Rotating before bounding: six Majorana fermions with five couplings

The γᵢ are Hermitian, with γᵢγⱼ + γⱼγᵢ = 2δᵢⱼ, and act on 8 states, of both fermion parities. A string is a Hermitian product such as iγ₁γ₂, and squares to 1. Enclose the lowest eigenvalue E₀ of
  (a) H = γ₁γ₂γ₃γ₄ + γ₁γ₃γ₄γ₅ − 2γ₁γ₃γ₅γ₆ − 2γ₁γ₄γ₅γ₆ + 2γ₂γ₄γ₅γ₆
  (b) H = 2γ₁γ₂γ₃γ₄ − 4γ₁γ₃γ₄γ₅ − 3γ₁γ₃γ₅γ₆ − 4γ₁γ₄γ₅γ₆ + 2γ₂γ₄γ₅γ₆
  (c) H = 2γ₁γ₂γ₃γ₄ − 2γ₁γ₃γ₄γ₅ − γ₁γ₃γ₅γ₆ − γ₁γ₄γ₅γ₆ + 2γ₂γ₄γ₅γ₆

Bounds, including intermediate ones, are rounded outwards (lower ones down, upper ones up). Percentages come from the rounded numbers as printed.

(a) A sum Σ aP of mutually anticommuting strings squares to Σ a², so it is at least −√(Σ a²). Splitting the terms into such groups,
  γ₁γ₃γ₄γ₅ − 2γ₁γ₃γ₅γ₆ − 2γ₁γ₄γ₅γ₆ ≥ −√(1 + 4 + 4) = −3
  γ₁γ₂γ₃γ₄ + 2γ₂γ₄γ₅γ₆ ≥ −3 (term by term)
and E₀ ≥ −6.

A unitary U = exp(iθG/2) keeps the spectrum but changes this bound, so G and θ can be chosen to improve it. A string P that anticommutes with G becomes U†PU = cP + i·sPG, where c = cos θ and s = sin θ. G = iγ₁γ₂ with c = 0.6, s = 0.8 sends
  γ₁γ₃γ₄γ₅ → 0.6γ₁γ₃γ₄γ₅ − 0.8γ₂γ₃γ₄γ₅, −2γ₁γ₃γ₅γ₆ → −1.2γ₁γ₃γ₅γ₆ + 1.6γ₂γ₃γ₅γ₆, −2γ₁γ₄γ₅γ₆ → −1.2γ₁γ₄γ₅γ₆ + 1.6γ₂γ₄γ₅γ₆, 2γ₂γ₄γ₅γ₆ → 1.2γ₂γ₄γ₅γ₆ + 1.6γ₁γ₄γ₅γ₆
and gives H′ = γ₁γ₂γ₃γ₄ + 0.6γ₁γ₃γ₄γ₅ − 0.8γ₂γ₃γ₄γ₅ − 1.2γ₁γ₃γ₅γ₆ + 1.6γ₂γ₃γ₅γ₆ + 0.4γ₁γ₄γ₅γ₆ + 2.8γ₂γ₄γ₅γ₆.

Grouping again,
  γ₁γ₂γ₃γ₄ ≥ −1
  0.6γ₁γ₃γ₄γ₅ − 1.2γ₁γ₃γ₅γ₆ + 0.4γ₁γ₄γ₅γ₆ ≥ −1.4
  −0.8γ₂γ₃γ₄γ₅ + 1.6γ₂γ₃γ₅γ₆ + 2.8γ₂γ₄γ₅γ₆ ≥ −3.323
so E₀ ≥ −5.723.

For an upper bound, use the original H and start from the uniform mixture with γ₁γ₃γ₅γ₆ = 1, γ₂γ₄γ₅γ₆ = −1. Apply U in turn for
  G = iγ₃γ₄, c₁ = 15/17, s₁ = 8/17
  G = iγ₄γ₆, c₂ = 24/25, s₂ = −7/25
Only products of the fixed strings have nonzero means in the starting state, so ⟨γ₁γ₂γ₃γ₄⟩ = −c₂ = −24/25, ⟨γ₁γ₃γ₄γ₅⟩ = c₁s₂ = −21/85, ⟨γ₁γ₃γ₅γ₆⟩ = c₁c₂ = 72/85, ⟨γ₁γ₄γ₅γ₆⟩ = s₁ = 8/17, ⟨γ₂γ₄γ₅γ₆⟩ = −c₁ = −15/17. This gives ⟨H⟩ = −24/25 − 21/85 − 2·(72/85) − 2·(8/17) + 2·(−15/17) = −2383/425 ≤ −5.6070.

Hence −5.723 ≤ E₀ ≤ −5.6070, a gap of 2.1% of the trial energy's depth below the spectrum's mean (at 0). Numerically (uncertified) E₀ ≈ −5.6162, so the lower bound has 92% of the slack.

(b) Grouping the terms,
  −4γ₁γ₃γ₄γ₅ − 3γ₁γ₃γ₅γ₆ − 4γ₁γ₄γ₅γ₆ ≥ −√(16 + 9 + 16) = −√41
  2γ₁γ₂γ₃γ₄ + 2γ₂γ₄γ₅γ₆ ≥ −4 (term by term)
and E₀ ≥ −4 − √41 ≥ −10.4032.

G = iγ₁γ₂ with c = 0.96, s = −0.28 sends
  −4γ₁γ₃γ₄γ₅ → −3.84γ₁γ₃γ₄γ₅ − 1.12γ₂γ₃γ₄γ₅, −3γ₁γ₃γ₅γ₆ → −2.88γ₁γ₃γ₅γ₆ − 0.84γ₂γ₃γ₅γ₆, −4γ₁γ₄γ₅γ₆ → −3.84γ₁γ₄γ₅γ₆ − 1.12γ₂γ₄γ₅γ₆, 2γ₂γ₄γ₅γ₆ → 1.92γ₂γ₄γ₅γ₆ − 0.56γ₁γ₄γ₅γ₆
and gives H′ = 2γ₁γ₂γ₃γ₄ − 3.84γ₁γ₃γ₄γ₅ − 1.12γ₂γ₃γ₄γ₅ − 2.88γ₁γ₃γ₅γ₆ − 0.84γ₂γ₃γ₅γ₆ − 4.4γ₁γ₄γ₅γ₆ + 0.8γ₂γ₄γ₅γ₆.

Grouping again,
  2γ₁γ₂γ₃γ₄ − 1.12γ₂γ₃γ₄γ₅ ≥ −2.293
  −3.84γ₁γ₃γ₄γ₅ − 2.88γ₁γ₃γ₅γ₆ − 4.4γ₁γ₄γ₅γ₆ ≥ −6.512
  −0.84γ₂γ₃γ₅γ₆ + 0.8γ₂γ₄γ₅γ₆ ≥ −1.16
so E₀ ≥ −9.965.

For an upper bound, use the original H and start from the uniform mixture with γ₁γ₃γ₄γ₅ = 1, γ₂γ₄γ₅γ₆ = −1. Apply U in turn for
  G = iγ₂γ₅, c₁ = 3/5, s₁ = 4/5
  G = iγ₁γ₂, c₂ = 15/17, s₂ = 8/17
Then ⟨γ₁γ₂γ₃γ₄⟩ = −s₁ = −4/5, ⟨γ₁γ₃γ₄γ₅⟩ = c₁c₂ = 9/17, ⟨γ₁γ₃γ₅γ₆⟩ = s₁c₂ = 12/17, ⟨γ₁γ₄γ₅γ₆⟩ = s₂ = 8/17, ⟨γ₂γ₄γ₅γ₆⟩ = −c₂ = −15/17. This gives ⟨H⟩ = 2·(−4/5) − 4·(9/17) − 3·(12/17) − 4·(8/17) + 2·(−15/17) = −806/85 ≤ −9.4823.

Hence −9.965 ≤ E₀ ≤ −9.4823, a gap of 5.1% of the trial energy's depth below the spectrum's mean (at 0). Numerically E₀ ≈ −9.5498, so the lower bound has 86% of the slack.

(c) Grouping the terms,
  2γ₁γ₂γ₃γ₄ − 2γ₁γ₃γ₄γ₅ ≥ −√(4 + 4) = −2√2
  −γ₁γ₄γ₅γ₆ + 2γ₂γ₄γ₅γ₆ ≥ −√(1 + 4) = −√5
  −γ₁γ₃γ₅γ₆ ≥ −1
and E₀ ≥ −1 − 2√2 − √5 ≥ −6.0645.

G = iγ₂γ₅ with c = 0.6, s = −0.8 sends
  2γ₁γ₂γ₃γ₄ → 1.2γ₁γ₂γ₃γ₄ + 1.6γ₁γ₃γ₄γ₅, −2γ₁γ₃γ₄γ₅ → −1.2γ₁γ₃γ₄γ₅ + 1.6γ₁γ₂γ₃γ₄, −γ₁γ₃γ₅γ₆ → −0.6γ₁γ₃γ₅γ₆ − 0.8γ₁γ₂γ₃γ₆, −γ₁γ₄γ₅γ₆ → −0.6γ₁γ₄γ₅γ₆ − 0.8γ₁γ₂γ₄γ₆
and gives H′ = 2.8γ₁γ₂γ₃γ₄ + 0.4γ₁γ₃γ₄γ₅ − 0.6γ₁γ₃γ₅γ₆ − 0.8γ₁γ₂γ₃γ₆ − 0.6γ₁γ₄γ₅γ₆ − 0.8γ₁γ₂γ₄γ₆ + 2γ₂γ₄γ₅γ₆.

Grouping again,
  2.8γ₁γ₂γ₃γ₄ − 0.8γ₁γ₂γ₃γ₆ − 0.8γ₁γ₂γ₄γ₆ ≥ −3.02
  0.4γ₁γ₃γ₄γ₅ − 0.6γ₁γ₃γ₅γ₆ ≥ −0.722
  −0.6γ₁γ₄γ₅γ₆ + 2γ₂γ₄γ₅γ₆ ≥ −2.089
so E₀ ≥ −5.831.

For an upper bound, use the original H and start from the uniform mixture with γ₁γ₂γ₃γ₄ = γ₂γ₄γ₅γ₆ = −1. Apply U in turn for
  G = iγ₂γ₅, c₁ = 4/5, s₁ = −3/5
  G = iγ₁γ₂, c₂ = 24/25, s₂ = 7/25
Then ⟨γ₁γ₂γ₃γ₄⟩ = −c₁ = −4/5, ⟨γ₁γ₃γ₄γ₅⟩ = −s₁c₂ = 72/125, ⟨γ₁γ₃γ₅γ₆⟩ = c₁c₂ = 96/125, ⟨γ₁γ₄γ₅γ₆⟩ = s₂ = 7/25, ⟨γ₂γ₄γ₅γ₆⟩ = −c₂ = −24/25. This gives ⟨H⟩ = 2·(−4/5) − 2·(72/125) − 96/125 − 7/25 + 2·(−24/25) = −5.72.

Hence −5.831 ≤ E₀ ≤ −5.72, a gap of 1.9% of the trial energy's depth below the spectrum's mean (at 0). Numerically E₀ ≈ −5.7417, so the lower bound has 80% of the slack.